Spectral gap of a quantum graph with ten vertices and 18 wires

The wires are AF, BD, BE, CH, DE, DF, FI, GH, GJ, HJ of length 1; AB, AC, BC, CD, EF, EG, GI, IJ of length 2. The Hamiltonian is −d²/dx², with ψ continuous and outgoing slopes that add up to zero at each vertex, so λ₁ = 0. Bound the gap λ₂. Which wire's length matters most?

Bounds are rounded outwards (lower ones down, upper ones up). Percentages and ratios come from the printed bounds.

No single cut disconnects the graph, so rearrangement compares it with a ring of the same length 26: λ₂ ≥ π²/169 ≥ 0.0584.

From above, take ψ linear on each wire, with A = −5, B = −5, C = −2, D = −4, E = −3, F = −2, G = 7, H = 5, I = 5, J = 8.

wire | ℓ | ∫ψ′² | ∫ψ | ∫ψ²
AB | 2 | 0 | −10 | 50
AC | 2 | 9/2 | −7 | 26
AF | 1 | 9 | −7/2 | 13
BC | 2 | 9/2 | −7 | 26
BD | 1 | 1 | −9/2 | 61/3
BE | 1 | 4 | −4 | 49/3
CD | 2 | 2 | −6 | 56/3
CH | 1 | 49 | 3/2 | 19/3
DE | 1 | 1 | −7/2 | 37/3
DF | 1 | 4 | −3 | 28/3
EF | 2 | 1/2 | −5 | 38/3
EG | 2 | 50 | 4 | 74/3
FI | 1 | 49 | 3/2 | 19/3
GH | 1 | 4 | 6 | 109/3
GI | 2 | 2 | 12 | 218/3
GJ | 1 | 1 | 15/2 | 169/3
HJ | 1 | 9 | 13/2 | 43
IJ | 2 | 9/2 | 13 | 86
all | 26 | 199 | −3/2 | 1609/3

With its mean removed, λ₂ ≤ 199/(1609/3 − (−3/2)²/26) = 62088/167309 ≤ 0.3711.

On all such functions, ∫ψ′² − 0.36∫ψ² has the diagonal (1.4, 2.28, 1.66, 2.9, 2.28, 2.9, 2.28, 2.64, 1.4, 2.02) and the off-diagonals −1.06 for ℓ = 1 and −0.62 for ℓ = 2. Of its pivots 1.40, 2.01, 0.986, 1.13, −2.58, 7.87, 2.24, 2.08, 1.15, 0.082, one is negative, so these functions' gap exceeds 0.36. The rest of a general ψ vanishes at the vertices, adds its energy without a cross term, and costs at least π²/4. By Cauchy–Schwarz, 1/λ₂ ≤ 1/0.36 + 4/π², so λ₂ ≥ 0.3141. Dividing the wires into equal elements, the same two arguments give:

length | nodes | lower | upper | width/upper | time
1 | 18 | 0.338 | 0.351 | 3.7% | 2 ms
1/2 | 44 | 0.3405 | 0.3435 | 0.87% | 4 ms
1/4 | 96 | 0.34092 | 0.34167 | 0.22% | 10 ms
1/8 | 200 | 0.34102 | 0.34121 | 0.056% | 30 ms

On a wire of length ℓ, a solution of energy k² is fixed by its end values, which allows an exact count. The number of levels below k² is Σ⌊kℓ/π⌋ plus the number of negative Gaussian pivots of the vertex matrix with diagonal Σ cot kℓ and off-diagonals −1/sin kℓ.

Here every kℓ is below π, so only the pivots count.

k | pivots, A to J | count
0.58399 | 2.37, 3.38, 1.55, 1.56, −7.07, 12.1, 3.78, 3.56, 1.89, 0.00017 | 1
0.584 | 2.37, 3.38, 1.55, 1.56, −7.07, 12.1, 3.78, 3.56, 1.89, −3.0×10⁻⁵ | 2

The count alone gives 0.341044 ≤ λ₂ ≤ 0.341056, and its lower bound is 5.8 times the first one.

Shortening a wire cannot lower λ₂. Here each in turn loses a length of 1/2.

wire | trial ψ at its vertices | new λ₂ ≥ | new λ₂ ≤ | change of midpoint
EG | −3, 7 | 0.36697 | 0.36698 | +7.6%
CH | −2, 5 | 0.39365 | 0.39366 | +15%
FI | −2, 5 | 0.39494 | 0.39496 | +16%
AC | −5, −2 | 0.34662 | 0.34663 | +1.6%
AF | −5, −2 | 0.35092 | 0.35093 | +2.9%
BC | −5, −2 | 0.34802 | 0.34803 | +2.0%
HJ | 5, 8 | 0.36218 | 0.36219 | +6.2%
IJ | 5, 8 | 0.35976 | 0.35977 | +5.5%
BE | −5, −3 | 0.35064 | 0.35066 | +2.8%
CD | −2, −4 | 0.34532 | 0.34533 | +1.3%
DF | −4, −2 | 0.34818 | 0.34819 | +2.1%
GH | 7, 5 | 0.35469 | 0.35470 | +4.0%
GI | 7, 5 | 0.35574 | 0.35575 | +4.3%
BD | −5, −4 | 0.34817 | 0.34818 | +2.1%
DE | −4, −3 | 0.34581 | 0.34582 | +1.4%
EF | −3, −2 | 0.34321 | 0.34322 | +0.63%
GJ | 7, 8 | 0.35849 | 0.35850 | +5.1%
AB | −5, −5 | 0.34977 | 0.34978 | +2.6%

Among these, the largest rise is 16%, for FI.